Lowest energy at 6 flux quanta per cell in a hexagonal lattice with plane group p6

A spinless charge in the infinite plane has H = (−i∇ − A)² + V, with

V = −0.3 C₁ − 0.3 C₂ − 0.2 C₃
C₁ = cos(2x − y) + cos(x − 2y) + cos(x + y)
C₂ = cos 2x + cos 2y + cos(2x − 2y)
C₃ = cos(3x − y) + cos(2x − 3y) + cos(x + 2y)

The coordinates are the phases bᵢ·r of the cell's reciprocal basis, so ∇² = ∂x² + ∂x∂y + ∂y², with energies in units of ħ²b₁²/2m. Reciprocal vectors G = (h, j) have integer entries, and |G|² = h² + hj + j². Lengths are in units of 1/b₁. The field B = curl A is uniform, and B times the cell's area is 2π × 6. Bound the bottom E₀ of the spectrum.

Bounds are rounded outwards (lower ones down, upper ones up) unless marked ≈, and the factors exp(−X/2) and √(1 − exp(−X)) below are rounded up. Percentages come from the printed numbers.

The cell's area is 4π²/√0.75, so B ≈ 0.82699, and without V the Landau levels are (2n + 1)B. Term by term, V ≥ v = −(0.3×3 + 0.3×3 + 0.2×3) = −2.4. Hence E₀ ≥ B + v ≥ −1.574. By the diamagnetic inequality, E₀ is also at least its value with no field, which plane waves put above −0.125. To mix the two, let K = (−i∇ − A)² ≥ B and write H = 0.3K + (0.7K + V). The bracket is at least the bottom of −0.7∇² + V, which plane waves put above −0.254. So E₀ ≥ 0.3B − 0.254 ≥ −0.006, better than either.

Let P project on the lowest Landau level. It turns a wave exp(iG·r) into exp(−X/2) times a unitary, with X = |G|²/2B. These are the waves of V and V²:

wave | G² | sum of coefficients' sizes ≤ | X | exp(−X/2) ≤
C₁ | 3 | 3 | 1.814 | 0.404
C₂ | 4 | 3 | 2.42 | 0.299
C₃ | 7 | 3 | 4.23 | 0.121
C₄ = cos x + cos y + cos(x − y) | 1 | 3 | 0.6046 | 0.740
C₅ = cos(3x − 2y) + cos(2x + y) + cos(x − 3y) | 7 | 3 | 4.23 | 0.121
C₆ = cos 3x + cos 3y + cos(3x − 3y) | 9 | 3 | 5.44 | 0.066
C₇ = cos(4x − 2y) + cos(2x − 4y) + cos(2x + 2y) | 12 | 3 | 7.26 | 0.027
C₈ = cos(4x − y) + cos(3x − 4y) + cos(x + 3y) | 13 | 3 | 7.86 | 0.020
C₉ = cos(4x − 3y) + cos(3x + y) + cos(x − 4y) | 13 | 3 | 7.86 | 0.020
C₁₀ = cos 4x + cos 4y + cos(4x − 4y) | 16 | 3 | 9.67 | 0.008
C₁₁ = cos(5x − 2y) + cos(3x − 5y) + cos(2x + 3y) | 19 | 3 | 11.5 | 0.004
C₁₂ = cos(5x − 3y) + cos(3x + 2y) + cos(2x − 5y) | 19 | 3 | 11.5 | 0.004
C₁₃ = cos(5x − y) + cos(4x − 5y) + cos(x + 4y) | 21 | 3 | 12.7 | 0.002
C₁₄ = cos(5x − 4y) + cos(4x + y) + cos(x − 5y) | 21 | 3 | 12.7 | 0.002
C₁₅ = cos(6x − 2y) + cos(4x − 6y) + cos(2x + 4y) | 28 | 3 | 16.9 | 0.001

So ‖PVP‖ ≤ 0.9×0.404 + 0.9×0.299 + 0.6×0.121 = 0.7053. Each wave leaks out of the level with amplitude √(1 − exp(−X)), so the squared coupling to higher levels is at most (0.9×0.915 + 0.9×0.955 + 0.6×0.993)² ≤ 5.20. It's also at most ‖PV²P‖, and
V² = 0.33 + 0.15 C₁ + 0.15 C₂ + 0.13 C₃ + 0.3 C₄ + 0.15 C₅ + 0.15 C₆ + 0.135 C₇ + 0.09 C₈ + 0.21 C₉ + 0.105 C₁₀ + 0.06 C₁₁ + 0.06 C₁₂ + 0.06 C₁₃ + 0.04 C₁₄ + 0.02 C₁₅
makes that at most 0.33 + 0.45×0.404 + 0.45×0.299 + 0.39×0.121 + 0.9×0.74 + 0.45×0.121 + 0.45×0.066 + 0.405×0.027 + 0.27×0.02 + 0.63×0.02 + 0.315×0.008 + 0.18×0.004 + 0.18×0.004 + 0.18×0.002 + 0.12×0.002 + 0.06×0.001 ≤ 1.48. The two blocks of H are at least B − 0.7053 ≥ 0.1216 and 3B + v ≥ 0.0809. The 2×2 matrix with that diagonal and squared coupling 1.48 gives E₀ ≥ −1.116, which is no improvement. From above, the level's Gaussian state damps each wave by exp(−X). Centred at (0, 0)π, where C₁ ≈ 3.00, C₂ ≈ 3.00 and C₃ ≈ 3.00, it gives E₀ ≤ 0.592.

The unitaries for (1, 0) and (0, 1) commute up to exp(±2πi × 1/6), so they reduce to 6×6 clock and shift matrices, times phases exp(iθ₁) and exp(iθ₂). Now let P keep N levels. At each θ, Ritz's method gives an upper bound. Any E < (2N + 1)B + v is a lower one if no eigenvalue falls below it on subtracting [PV²P − (PVP)²]/[(2N + 1)B + v − E] (Schur). The best state's energy is stationary in θ, so a grid of half-spacing δ misses it by at most ½Σ|V(G)|(|h| + |j|)²δ² ≈ 11.9δ², an allowance that the lower bounds include.

N | (2N + 1)B + v | E₀ ≥ | E₀ ≤ | width/(B − E₀) | allowance for θ | time
1 | 0.08 | −0.654 | 0.571 | 219% | 0.010 | 0.3 s
2 | 1.73 | −0.023 | 0.445 | 84% | 0.010 | 0.4 s
4 | 5.04 | 0.238 | 0.308 | 13% | 0.0011 | 5.1 s
8 | 11.66 | 0.2656 | 0.2698 | 0.75% | 0.0011 | 11 s
14 | 21.58 | 0.2663 | 0.2676 | 0.23% | 0.0011 | 20 s

So 0.2663 ≤ E₀ ≤ 0.2676, and the lattice lowers the energy by between 0.5593 and 0.5607. The table's percentages take B − E₀ as 0.5593. The lowest level's upper bound alone finds 46% of the proved 0.5593. At other fields:

flux quanta | B | E₀ | B − E₀
0 | 0 | [−0.125, −0.124] | [0.124, 0.125]
3 | 0.4135 | [0.084, 0.090] | [0.323, 0.330]
6 | 0.82699 | [0.2663, 0.2676] | [0.5593, 0.5607]
12 | 1.65399 | [0.729, 0.733] | [0.920, 0.925]